An off-centre donor in a flat parabolic dot and a perpendicular magnetic field

The confinement has ω_x = 2 and ω_y = 2, and B = 2 lies along z. In effective atomic units and without spin, H = ½(p + A)² + 2(x − 0.5)² + 2y² − 1/r, with A = (−y, x). Enclose E, the lowest level, in the 2D continuum.

Bounds, including intermediate ones, are rounded outwards (lower ones down, upper ones up). Gaps and percentages come from the printed numbers.

Expanded, H = H₀ − 1/r with H₀ = ½p² + 2.5r² − 2x + L_z + 0.5. Its normal modes have Ω⁴ − 12Ω² + 16 = 0, or Ω = 1.236 and 3.236. So its spectrum starts at E₀ ≈ 2.236.

By the diamagnetic inequality, 0.425(p + A)² − 1/r ≥ −2/0.85. The rest of H is at least 0.788, so E ≥ −1.565. Giving 0.315p² to the attraction puts its level n = 1/2 at −2/0.63. Then H₀ − 0.315p² has Ω⁴ − 5.7Ω² + 0.7225 = 0, or Ω = 0.3601 and 2.360; and a classical minimum of −63/170, so it's at least 0.989. Together, E ≥ −2.186. From above, the trial function e^(−λr) with n, m = 1/2, 0 has ⟨H⟩ = 0.5λ² − 2λ + 0.5 + 3.75/λ², and λ = 2.5 gives E ≤ −0.775.

To prove E ≥ ε, show that H − ε has no negative eigenvalue. For a share t of the kinetic energy, write H − ε = [t(p² + λ²)/2 − 1/r] + W. The bracket is diagonal in the Sturmians, which are Coulomb functions with the common exponent λ and ⟨1/r⟩ = 1. Its entries are tλn − 1, with n = radial nodes + |m| + ½, so only the first few are negative. If W ≥ 0, then W ≥ WP(PWP)⁻¹PW for any projector P (Aronszajn), and with P on a few Sturmians that leaves a finite matrix. For one function φ, with w = ⟨s, Wφ⟩ on each Sturmian s, the determinant changes sign, so that one negative eigenvalue is lifted, if ⟨φ, Wφ⟩ + Σw²/(tλn − 1) < 0. Sturmians left out of a table have w = 0.

Take t = 0.526, λ = 3 and ε = −1.028. Then H₀ − 0.263p² has Ω⁴ − 6.74Ω² + 1.8769 = 0, or Ω = 0.53948 and 2.5395; and a classical minimum of −263/1370, so it's at least 1.3475. That is at least ε + tλ²/2 = 1.339, so W ≥ 0. For the single Sturmian φ with n, m = 1/2, 0, which L_z annihilates,
  Wφ = [0.711/r − 2.972 + 2.5r² − 2x]φ.
The table has each operator's element between s and φ at λ = 1. By scaling, w is their sum with the weights −2.972/3 ≈ −0.99067, 2.5/3³ ≈ 0.092593 and −2/3² ≈ −0.22222, plus 0.711 for s = φ.
s (n, m) | overlap | r² | x | w | tλn − 1 | w²/(tλn − 1)
1/2, 0 | 1/2 | 3/4 | 0 | 0.28511 | −0.211 | −0.38525
3/2, 0 | −1/2 | −9/4 | 0 | 0.28700 | 1.367 | 0.060255
3/2, 1 | 0 | 0 | 3√2/8 | −0.11785 | 1.367 | 0.010160
3/2, −1 | 0 | 0 | 3√2/8 | −0.11785 | 1.367 | 0.010160
5/2, 0 | 0 | 9/4 | 0 | 0.20833 | 2.945 | 0.014737
5/2, 1 | 0 | 0 | −√6/8 | 0.068041 | 2.945 | 0.00157
5/2, −1 | 0 | 0 | −√6/8 | 0.068041 | 2.945 | 0.00157
7/2, 0 | 0 | −3/4 | 0 | −0.069445 | 4.523 | 0.00107
The last column and ⟨φ, Wφ⟩ = 0.28511 add up to −6.2e-4 < 0. That lifts the bracket's only negative entry, so E ≥ −1.028.

A mixture φ = Σ c·s does better, at t = 0.33, λ = 4 and ε = −1. Then H₀ − 0.165p² has Ω⁴ − 8.7Ω² + 5.5225 = 0, or Ω = 0.83030 and 2.8303; and a classical minimum of −33/470, so it's at least 1.7600. That covers ε + tλ²/2 = 1.64. With ⟨X⟩ for ⟨s, Xφ⟩ at λ = 4,
  w = ⟨s, Wφ⟩ = 2.68·n·c − 6.5⟨1⟩ + 2.5⟨r²⟩ − 2⟨x⟩, as L_z annihilates φ.
s (n, m) | c | ⟨1⟩ | ⟨r²⟩ | ⟨x⟩ | w | tλn − 1 | w²/(tλn − 1)
1/2, 0 | 5 | 0.75000 | 0.093750 | 0 | 2.0594 | −0.34 | −12.474
3/2, 0 | −1 | −1.0000 | −0.32813 | 0 | 1.6597 | 0.98 | 2.8108
3/2, 1 | 0 | 0 | 0 | 0.26517 | −0.53034 | 0.98 | 0.28700
3/2, −1 | 0 | 0 | 0 | 0.26517 | −0.53034 | 0.98 | 0.28700
5/2, 0 | 0 | 0.250000 | 0.421875 | 0 | −0.57031 | 2.3 | 0.14141
5/2, 1 | 0 | 0 | 0 | −0.22964 | 0.45928 | 2.3 | 0.091712
5/2, −1 | 0 | 0 | 0 | −0.22964 | 0.45928 | 2.3 | 0.091712
7/2, 0 | 0 | 0 | −0.234375 | 0 | −0.58594 | 3.62 | 0.094841
7/2, 1 | 0 | 0 | 0 | 0.054127 | −0.10825 | 3.62 | 0.00324
7/2, −1 | 0 | 0 | 0 | 0.054127 | −0.10825 | 3.62 | 0.00324
9/2, 0 | 0 | 0 | 0.046875 | 0 | 0.11719 | 4.94 | 0.00278
Here Σ cw = 8.637 and the last column sums to −8.660. Their total is negative, so E ≥ −1.

Now P takes all Sturmians with n ≤ N. The upper bound is Rayleigh–Ritz's in the same shells, with its own λ, and both are checked in interval arithmetic.
N | functions | λ | t | lower | upper | gap/binding | seconds, given λ
1/2 | 1 | 2.9 | 0.548 | −1.023 | −0.77 | 0.079 | 0.02
3/2 | 4 | 4 | 0.339 | −0.973 | −0.908 | 0.020 | 0.02
5/2 | 9 | 5 | 0.23 | −0.9606 | −0.9443 | 0.0051 | 0.02
9/2 | 25 | 4 | 0.337 | −0.95294 | −0.95225 | 2.2e-4 | 0.03
13/2 | 49 | 6 | 0.1649 | −0.952551 | −0.952501 | 1.6e-5 | 0.06
19/2 | 100 | 6 | 0.1649 | −0.95251228 | −0.95251190 | 1.2e-7 | 0.1
With E₀ ≈ 2.236067977, the binding energy obeys 3.18857987 ≤ E₀ − E ≤ 3.18858026, and relative gaps use its lower end. The earlier lower bounds fall short of the best upper one by 19% (diamagnetic inequality), 39% (shared kinetic energy), 2.4% (one-function projection) and 1.5% (mixture).

Perturbation theory from −2 adds 1.4375 at first order, and −0.9705 (|m| = 0) and −21/64 (|m| = 1) at second order. Its total, −1.861, is below the best lower bound by 28% of the binding energy.

Keeping only the lowest angular momenta, at N = 13/2 and the same λ, with t searched afresh:
max abs(m) | its weight in ψ at N = 19/2 (uncertified) | lower | upper
0 | 0.9740 | −0.992 | −0.85
1 | 0.0254 | −0.95319 | −0.9495
2 | 5.8e-4 | −0.952568 | −0.95240
3 | 1.6e-5 | −0.952559 | −0.952497
4 | 4.5e-7 | −0.952552 | −0.952501

The best Ritz function's moments (uncertified), with the first trial's in brackets, are ⟨1/r⟩ ≈ 4.60 (5.00), ⟨x²⟩ ≈ 0.127 (0.120), ⟨y²⟩ ≈ 0.108 (0.120), ⟨x⟩ ≈ 0.105 (0) and ⟨L_z⟩ ≈ −0.0122 (0).

Varying the offset, which leaves E₀ the same:
offset | binding at least | at most
0.05 | 3.5842 | 3.5845
0.3 | 3.4435 | 3.4436
0.5 | 3.1885 | 3.1886
0.65 | 2.9181 | 2.9182

The lowest level of H + gx is concave in g, and its slope is the mean ⟨x⟩. So the chords between lower bounds at ±g and E ≤ −0.95251190 enclose that mean.
g | lower at g | lower at −g | mean ≥ | ≤
0.6 | −0.90037651 | −1.02712262 | 0.086 | 0.125
0.06 | −0.94634761 | −0.95890007 | 0.1027 | 0.1065
0.006 | −0.95188581 | −0.95314098 | 0.10434 | 0.10485